Four strictly correlated electrons in a row of two Gaussian dots

On a continuous line, the density ρ is a sum of normalized peaks, with weights 3.5 for exp(−x²) and 0.5 for exp(−(x − 3)²). Pairs at distance d repel with w = 1/(d + 1). V is the least mean repulsion of any plan, a joint distribution of the four positions with density ρ.

Bounds on the repulsion are rounded outwards (lower ones down, upper ones up), but the terms of a sum to the nearest. Gaps come from the printed numbers.

Let N(x) be the mean number to the left of x. For falling, convex w, Seidl's plan is optimal (Colombo, De Pascale and Di Marino): draw t uniformly from (0, 1), and put the electrons where N(x) = t, t + 1, t + 2 and t + 3. It keeps the count in every interval as steady as whole numbers allow. Here the electrons' territories meet at x = −0.40, 0.13 and 0.75.

To bound its energy, cut t into K equal slices. Since w is convex, a pair's mean repulsion in a slice is at least w at its mean distance (Jensen), and at most the chord of w there, drawn across all distances that the positions' ranges allow (w at the least, if they are unbounded). For K = 5, with the chords from unrounded positions:
t | ranges of the positions | mean positions | repulsion ≥ | ≤
0 to 0.2 | −∞ to −1.12, −0.40 to −0.29, 0.13 to 0.23, 0.75 to 0.97 | −1.419, −0.342, 0.179, 0.854 | 0.4815 + 0.3849 + 0.3055 + 0.6575 + 0.4554 + 0.5970 ≥ 2.881 | 3.098
0.2 to 0.4 | −1.12 to −0.85, −0.29 to −0.18, 0.23 to 0.34, 0.97 to 1.33 | −0.973, −0.232, 0.286, 1.125 | 0.5744 + 0.4427 + 0.3228 + 0.6588 + 0.4243 + 0.5438 ≥ 2.966 | 2.997
0.4 to 0.6 | −0.85 to −0.67, −0.18 to −0.08, 0.34 to 0.46, 1.33 to 2.41 | −0.757, −0.127, 0.401, 1.818 | 0.6135 + 0.4634 + 0.2797 + 0.6545 + 0.3396 + 0.4137 ≥ 2.764 | 2.823
0.6 to 0.8 | −0.67 to −0.53, −0.08 to 0.03, 0.46 to 0.59, 2.41 to 3.18 | −0.5962, −0.0254, 0.5265, 2.8130 | 0.6366 + 0.4711 + 0.2268 + 0.6444 + 0.2605 + 0.3043 ≥ 2.543 | 2.566
0.8 to 1 | −0.53 to −0.40, 0.03 to 0.13, 0.59 to 0.75, 3.18 to ∞ | −0.462, 0.076, 0.672, 3.683 | 0.6502 + 0.4686 + 0.1944 + 0.6266 + 0.2171 + 0.2493 ≥ 2.406 | 2.513

Averaging over the slices, with the last upper bound standing for V in gap/V:
K | V ≥ | V ≤ | gap/V | time
1 | 2.62 | 4.49 | 69% | <0.01 s
2 | 2.70 | 3.20 | 18% | 0.01 s
5 | 2.7120 | 2.7994 | 3.2% | 0.02 s
20 | 2.7179 | 2.7276 | 0.36% | 0.07 s
100 | 2.71853 | 2.71959 | 0.039% | 0.3 s
500 | 2.718588 | 2.718729 | 0.0052% | 2 s

The dual certificate is the Kantorovich potential u, whose slope at x is the leftward force from the other electrons when one is at x. With u(−∞) = 0, uncertified and from unrounded positions:
x | ρ | N(x) | the others | u′ | u
−1.5 | 0.21 | 0.059 | −0.4, 0.2, 0.8 | 0.45 | 1.16
−1 | 0.73 | 0.275 | −0.2, 0.3, 1.1 | 0.62 | 1.43
−0.5 | 1.5 | 0.839 | 0.0, 0.6, 3.3 | 0.68 | 1.76
0 | 2.0 | 1.750 | −0.6, 0.6, 3.0 | 0.06 | 1.93
0.5 | 1.5 | 2.661 | −0.6, 0.0, 2.7 | −0.54 | 1.80
1 | 0.73 | 3.226 | −1.1, −0.3, 0.2 | −0.62 | 1.50
1.5 | 0.24 | 3.449 | −0.8, −0.2, 0.4 | −0.45 | 1.23
2 | 0.14 | 3.531 | −0.7, −0.1, 0.4 | −0.33 | 1.04
2.5 | 0.22 | 3.619 | −0.7, −0.1, 0.5 | −0.25 | 0.90
3 | 0.28 | 3.750 | −0.6, 0.0, 0.6 | −0.20 | 0.79
3.5 | 0.22 | 3.880 | −0.5, 0.1, 0.7 | −0.16 | 0.70
4 | 0.10 | 3.961 | −0.4, 0.1, 0.7 | −0.13 | 0.63

Moving the peaks, with their shapes fixed (K = 200):
centres | V ≥ | V ≤
0, 1.5 | 2.96462 | 2.96517
0, 2.25 | 2.81766 | 2.81814
0, 4.5 | 2.60637 | 2.60679
0, 6 | 2.54491 | 2.54537